Free energy of a spin-1/2 Heisenberg cluster on a sawtooth ring of 5 triangles

Quantum spins a, b, c, d, e, f, g, h, i, j of size 1/2 have H = ΣJ S·S′ = a·b + a·j + b·c + c·d + d·e + e·f + f·g + g·h + h·i + i·j + 2 (a·c + a·i + c·e + e·g + g·i). With ħ and Boltzmann's constant 1, bound F = −T ln Z at T = 1.

Bounds are rounded outwards (lower ones down, upper ones up), and the gaps between them come from the printed numbers.

There are 2¹⁰ = 1024 states. With X = S(S + 1) = 3/4, the means mₙ of Hⁿ over them are m₁ = 0, m₂ = ΣJ²XX′/3 = (10×(3/4)² + 5×4×(3/4)²)/3 = 45/8 and, with five triangles, abc, aij, cde, efg and ghi, m₃ = (2/3)ΣΠ(JX) − ΣJ³XX′/6 = (2/3)(5×27/32) − (225/8)/6 = −15/8. Exact integer traces give the next ones as 585/8, −3255/64, 158385/128, −578655/512.

Adding angular momenta, b·(a + c) ≥ −1, 2 c·(a + e) ≥ −2, 2 i·(a + g) ≥ −2, j·(a + i) ≥ −1, d·(c + e) ≥ −1, f·(e + g) ≥ −1, 2 e·g ≥ −3/2 and h·(g + i) ≥ −1, so H ≥ −21/2. Parallel spins give the ceiling 5.

Z/1024 is the mean over the spectrum of φ(x) = exp(−x), whose derivatives alternate in sign. A Gauss, Radau or Lobatto rule replaces the spectrum by a few weighted nodes with the same first K moments. It fixes none, one or both of those two ends as nodes, and the others are the roots of an orthogonal polynomial. By Hermite's remainder it overestimates Z if it has a node at −21/2, and otherwise underestimates it.
K = 2: Radau gives (5/103) φ(−21/2) + (98/103) φ(15/28) ≈ 1763 + 1, so F ≥ −14.407.
   Radau gives (40/49) φ(−9/8) + (9/49) φ(5) ≈ 2.5145 + 0.0012, so F ≤ −7.854.
K = 3: Lobatto gives 0.0164882 φ(−21/2) + 0.8442 φ(−31/50) + 0.1393 φ(5) ≈ 598.78 + 1.57 + 0.0009, so F ≥ −13.329.
   Gauss, from the roots of 24x² + 8x − 135, gives 0.46495 φ((−2 − √814)/12) + 0.5350 φ((−2 + √814)/12) ≈ 5.920 + 0.059, so F ≤ −8.719.
K = 4: Radau, from the roots of 3236x² − 1362x − 16895, gives 0.003692 φ(−21/2) + 0.5354 φ(−2.084) + 0.4609 φ(2.505) ≈ 134.1 + 4.3 + 0.04, so F ≥ −11.862.
   Radau, from the roots of 101x² + 208x − 372, gives 0.317921 φ(−3.20765) + 0.6207 φ(1.148) + 0.06142 φ(5) ≈ 7.859 + 0.197 + 0.0004, so F ≤ −9.017.
K = 5: Lobatto, from the roots of 45756x² + 65198x − 186527, gives 0.001133 φ(−21/2) + 0.3734 φ(−2.854) + 0.5739 φ(1.429) + 0.05152 φ(5) ≈ 41.15 + 6.48 + 0.14 + 0.0003, so F ≥ −10.798.
   Gauss, from the roots of 4184x³ + 1632x² − 53848x − 1335, gives 0.20551 φ(−3.7760) + 0.5629 φ(−0.02477) + 0.2316 φ(3.411) ≈ 8.969 + 0.577 + 0.008, so F ≤ −9.188.
K = 6: Radau, from the roots of x³ − 0.30970x² − 12.575x + 3.3343, gives 0.000267642 φ(−21/2) + 0.24279 φ(−3.5255) + 0.5578 φ(0.2649) + 0.1991 φ(3.570) ≈ 9.720 + 8.248 + 0.428 + 0.006, so F ≥ −9.844.
   Radau, from the roots of x³ + 2.42569x² − 8.67779x − 7.81664, gives 0.152229 φ(−4.08235) + 0.4723 φ(−0.7844) + 0.3461 φ(2.441) + 0.02940 φ(5) ≈ 9.025 + 1.035 + 0.030 + 0.0002, so F ≤ −9.243.

Twenty traces took 0.7 s. Gaps are relative to −T ln 1024 − F, which is 2.34 at the last row's midpoint, and some odd K are skipped.
K | F ≥ | F ≤ | gap
6 | −9.844 | −9.243 | 26%
7 | −9.429 | −9.261 | 7.2%
8 | −9.305 | −9.267 | 1.6%
9 | −9.2767 | −9.2689 | 0.33%
10 | −9.2711 | −9.2694 | 0.073%
12 | −9.269595 | −9.269543 | 0.0022%
14 | −9.2695474 | −9.2695462 | 5.1×10⁻⁵%
For the lower bound at K = 6, the bond-by-bond floor −15 gives −11.543, and the floor −5.02 from a certified diagonalization gives −9.304.

The susceptibility has χT = tr M²e^(−H/T)/Z, with M = ΣSᶻ. The same rules bound that trace, on the spectrum weighted by M², and it is divided by the opposite bound on Z. The mean of M² over all states is ΣX/3 = 5/2, that of M²H is (2/9)ΣJXX′ = 5/2, and higher powers of H give 265/16, 1085/32, 7615/32, 76845/128. With K = 12:
T | F ≥ | F ≤ | χT ≥ | χT ≤
4 | −28.434 | −28.433 | 1.960 | 1.961
2 | −15.227 | −15.226 | 1.597 | 1.598
1 | −9.270 | −9.269 | 1.245 | 1.247
1/2 | −6.83 | −6.76 | 0.90 | 1.29
1/4 | −8.15 | −5.69 | 4×10⁻⁵ | no useful bound